Classical Heisenberg spins on the fcc lattice, with J₁, J₂, J₃, J₄ and J₆

The infinite fcc lattice consists of the integer points (x, y, z) with x + y + z even, with metric R² = x² + y² + z². Each site has a classical unit vector S in three dimensions, and H = Σ J Sᵢ·Sⱼ, counting each pair once, with couplings labelled by symmetry class.

class | R² | example | pairs per site
1 | 2 | (0,0,0) to (1,1,0) | 6
2 | 4 | (0,0,0) to (2,0,0) | 3
3 | 6 | (0,0,0) to (2,1,1) | 12
4 | 8 | (0,0,0) to (2,2,0) | 6
6 | 12 | (0,0,0) to (2,2,2) | 4

Bound the ground-state energy per site, E₀, for (J₁, J₂, J₃, J₄, J₆) = (3, 1, 1, 2, −3), (−12, 3, 7, −2, −4), (8, −8, −8, 1, −6) and (−20, 6, 8, −7, 14).

Decimal bounds are rounded outwards (lower ones down, upper ones up). The field that saturates the spins is rounded up, and gaps come from the printed bounds.

The Luttinger–Tisza method relaxes |S| = 1 on every site to ⟨|S|²⟩ = 1 on average. The energy is then a quadratic form in Fourier modes, so E₀ ≥ min λ(k), where λ is Λ = ½ Σ J e^(ik·r), summed over the separations r. Here k·r = ux + vy + wz.
Λ = 2J₁(cos u cos v + cos u cos w + cos v cos w) + J₂(cos 2u + cos 2v + cos 2w) + 4J₃(cos 2u cos v cos w + cos u cos 2v cos w + cos u cos v cos 2w) + 2J₄(cos 2u cos 2v + cos 2u cos 2w + cos 2v cos 2w) + 4J₆ cos 2u cos 2v cos 2w

Symmetric points of the zone give:
k₁ = (0°, 0°, 0°): 6J₁ + 3J₂ + 12J₃ + 6J₄ + 4J₆
k₂ = (180°, 0°, 0°): 3J₂ + 6J₄ + 4J₆ − 2J₁ − 4J₃
k₃ = (180°, 90°, 0°): J₂ + 4J₃ − 2J₁ − 2J₄ − 4J₆
k₄ = (90°, 90°, 90°): 6J₄ − 3J₂ − 4J₆

For (3, 1, 1, 2, −3), in terms of each class's mean C = ⟨Sᵢ·Sⱼ⟩, the energy per site is E = 18C₁ + 3C₂ + 12C₃ + 12C₄ − 12C₆ ≥ −57. A squared sum of the spins a, b, c, … of a cluster is never negative, and averaging it over the cluster's symmetry images constrains these means. Brackets give the classes of its pairs. Elaborate squares can do better than simple ones, but are listed only where they match the best bound from λ.
On the rectangle a (0,0,0), b (2,2,0), c (0,0,2), d (2,2,2) [ac, bd in class 2; ab, cd in 4; ad, bc in 6], ⟨|a − b + c − d|²⟩ = 4 + 4C₂ − 4C₄ − 4C₆, so L₁ = 1 + C₂ − C₄ − C₆ ≥ 0.
On the 6-site cluster a (0,1,−1), b (0,0,0), c (1,1,0), d (2,2,0), e (1,0,1), f (2,1,1) [ab, ac, bc, be, cd, ce, cf, df, ef in 1; ad, ae, bf, de in 3; af, bd in 4], ⟨|a + b + c + d + e + f|²⟩ = 6 + 18C₁ + 8C₃ + 4C₄, so L₂ = 3 + 9C₁ + 4C₃ + 2C₄ ≥ 0.
On a (0,0,0), b (1,1,0), c (2,2,0), d (1,0,1), e (2,0,2), f (0,2,2) [ab, ad, bc, bd, de in 1; be, bf, cd, df in 3; ac, ae, af, ce, cf, ef in 4], ⟨|a + b + c + d + e + f|²⟩ = 6 + 10C₁ + 8C₃ + 12C₄, so L₃ = 3 + 5C₁ + 4C₃ + 6C₄ ≥ 0. So E + 21 = 3L₁ + (3/4)L₂ + (9/4)L₃ + 9(1 − C₆) ≥ 0.
In floating point, λ = 33, −7, 7, 21 at the symmetric points. A numerical search suggests the line k = (q, q, 0). Along it, with t = cos q, λ = −32t⁴ + 16t³ + 62t² + 4t − 17, which is least at t = −0.0327. The least found is −17.0651, at k = (91.9°, 91.9°, 0°). A grid of N steps along each reciprocal period misses at most B(2π/N)²/8, where B sums bounds on Λ's second derivatives in those phases. With B = 270, the grids N = 8, 64, 8192 (refined only where needed, in interval arithmetic) have the least λ = −17, −17, −17.0651, and so prove E₀ ≥ −37.9, −17.33, −17.0652, in 0.3 s.
Coplanar spins at azimuth k·r on the site at r, with k = (91.9°, 91.9°, 0°), all at polar angle 90° (as whenever none is given), have C = (−0.021737, −0.331868, 0.022421, −0.333332, 0.995608) and E ≤ −17.0650. So −17.0652 ≤ E₀ ≤ −17.0650. Relative to the size of the upper bound, the gaps were 234% (bonds), 23% (squares) and 0.0012% (Luttinger–Tisza, all from the grid and rounding). The lower bound used only ⟨|S|²⟩ = 1, so it holds for every mode. The uniform mode has eigenvalue 33, so at magnetization M, E ≥ −17.0652 + 50.0652M², and a field h ≥ 100.14, which adds −hM, saturates the spins.

For (−12, 3, 7, −2, −4), E = −72C₁ + 9C₂ + 84C₃ − 12C₄ − 16C₆ ≥ −193.
On a (2,1,−1), b (0,0,0), c (1,1,0), d (0,2,0), e (2,1,1) [ac, bc, cd, ce in 1; ae, bd in 2; ab, ad, be, de in 3], L₄ = ⟨|a + b − c + d + e|²⟩ = 5 − 8C₁ + 4C₂ + 8C₃ ≥ 0.
On a (1,1,0), b (0,2,0), c (2,2,0), d (1,0,1), e (0,0,2), f (2,0,2) [ab, ac, ad, de, df in 1; bc, ef in 2; ae, af, bd, cd in 3; be, cf in 4; bf, ce in 6], ⟨|b + c + d − a − e − f|²⟩ = 6 − 10C₁ + 4C₂ + 8C₃ − 4C₄ − 4C₆, so L₅ = 3 − 5C₁ + 2C₂ + 4C₃ − 2C₄ − 2C₆ ≥ 0.
On a (1,2,−1), b (0,0,0), c (2,0,0), d (0,1,1), e (2,1,1) [bd, ce in 1; bc, de in 2; ab, ac, ad, ae, be, cd in 3], ⟨|2a + b + c + d + e|²⟩ = 8 + 4C₁ + 4C₂ + 20C₃, so L₆ = 2 + C₁ + C₂ + 5C₃ ≥ 0.
On a (2,1,−1), b (0,0,0), c (2,0,0), d (0,2,0), e (1,0,1), f (0,1,1) [ac, be, bf, ce, df, ef in 1; bc, bd in 2; ab, ad, ae, cf, de in 3; af, cd in 4], ⟨|a + b − c + d + e − f|²⟩ = 6 − 8C₁ + 10C₃ − 4C₄, so L₇ = 3 − 4C₁ + 5C₃ − 2C₄ ≥ 0.
On a (0,0,0), b (1,1,0), c (2,2,0), d (0,0,2), e (1,1,2), f (2,2,2) [ab, bc, de, ef in 1; ad, be, cf in 2; ae, bd, bf, ce in 3; ac, df in 4; af, cd in 6], ⟨|b + d + f − a − c − e|²⟩ = 6 − 8C₁ − 6C₂ + 8C₃ + 4C₄ − 4C₆, so L₈ = 3 − 4C₁ − 3C₂ + 4C₃ + 2C₄ − 2C₆ ≥ 0. So E + 7951/148 = (961/444)L₄ + (166/37)L₅ + (212/111)L₆ + (186/37)L₇ + (130/37)L₈ ≥ 0.
Here λ = −7, −23, 75, −5 at the symmetric points. A numerical search suggests the line k = (q, q, 0). Along it, with t = cos q, λ = −80t⁴ + 112t³ + 80t² − 104t − 15, which is least at t = 0.4245. The least found is −38.7623, at k = (64.9°, 64.9°, 0°). With B = 729, the grids N = 8, 64, 8192 have the least λ = −37.3640, −38.7506, −38.7623, and so prove E₀ ≥ −93.6, −39.63, −38.7624, in 2 s.
Coplanar spins with k = (64.9°, 64.9°, 0°) have C = (0.342781, −0.093406, −0.121041, −0.290160, 0.409740) and E ≤ −38.7622. So −38.7624 ≤ E₀ ≤ −38.7622. The gaps were 398% (bonds), 39% (squares) and 0.00052% (Luttinger–Tisza, all from the grid and rounding).

For (8, −8, −8, 1, −6), E = 48C₁ − 24C₂ − 96C₃ + 6C₄ − 24C₆ ≥ −198.
On (0,0,0), (2,2,0), (1,1,2) [ac, bc in 3; ab in 4], ⟨|2c − a − b|²⟩ = 6 − 8C₃ + 2C₄, so L₉ = 3 − 4C₃ + C₄ ≥ 0.
On the rectangle a (0,0,0), b (2,0,0), c (0,1,1), d (2,1,1) [ac, bd in 1; ab, cd in 2; ad, bc in 3], ⟨|b + d − a − c|²⟩ = 4 + 4C₁ − 4C₂ − 4C₃, so L₁₀ = 1 + C₁ − C₂ − C₃ ≥ 0.
On the tetrahedron a (1,1,0), b (2,2,0), c (1,0,1), d (0,0,2) [ab, ac, cd in 1; ad, bc in 3; bd in 6], ⟨|c + d − a − b|²⟩ = 4 + 2C₁ − 4C₃ − 2C₆, so L₁₁ = 2 + C₁ − 2C₃ − C₆ ≥ 0. So E + 90 = 6L₉ + 24L₁₀ + 24L₁₁ ≥ 0.
Here λ = −90, −26, −34, 54 at the symmetric points. The least found is −90, at k₁.
Collinear spins with k = (0°, 0°, 0°) have C = (1, 1, 1, 1, 1) and E = −90. So E₀ = −90. The gaps were 120% (bonds) and 0 (squares).

For (−20, 6, 8, −7, 14), E = −120C₁ + 18C₂ + 96C₃ − 42C₄ + 56C₆ ≥ −332.
On the square a (1,−1,0), b (0,0,0), c (2,0,0), d (1,1,0) [ab, ac, bd, cd in 1; ad, bc in 2], ⟨|a − b − c + d|²⟩ = 4 − 8C₁ + 4C₂, so L₁₂ = 1 − 2C₁ + C₂ ≥ 0.
On the sites of L₁, ⟨|a + b + c + d|²⟩ = 4 + 4C₂ + 4C₄ + 4C₆, so L₁₃ = 1 + C₂ + C₄ + C₆ ≥ 0.
On a (0,1,−1), b (2,1,−1), c (0,0,0), d (2,0,0), e (0,2,0), f (2,2,0), g (0,1,1), k (2,1,1) [ac, ae, bd, bf, cg, dk, eg, fk in 1; ab, ag, bk, cd, ce, df, ef, gk in 2; ad, af, bc, be, ck, dg, ek, fg in 3; ak, bg, cf, de in 4], ⟨|b + c + e + k − a − d − f − g|²⟩ = 8 − 16C₁ + 16C₃ − 8C₄, so L₁₄ = 1 − 2C₁ + 2C₃ − C₄ ≥ 0. So E + 116 = 12L₁₂ + 6L₁₃ + 48L₁₄ + 50(1 + C₆) ≥ 0.
Here λ = 8, 40, 36, −116 at the symmetric points. The least found is −116, at k₄.
Collinear spins with k = (90°, 90°, 90°) have C = (0, −1, 0, 1, −1) and E = −116. So E₀ = −116. The gaps were 186% (bonds) and 0 (squares).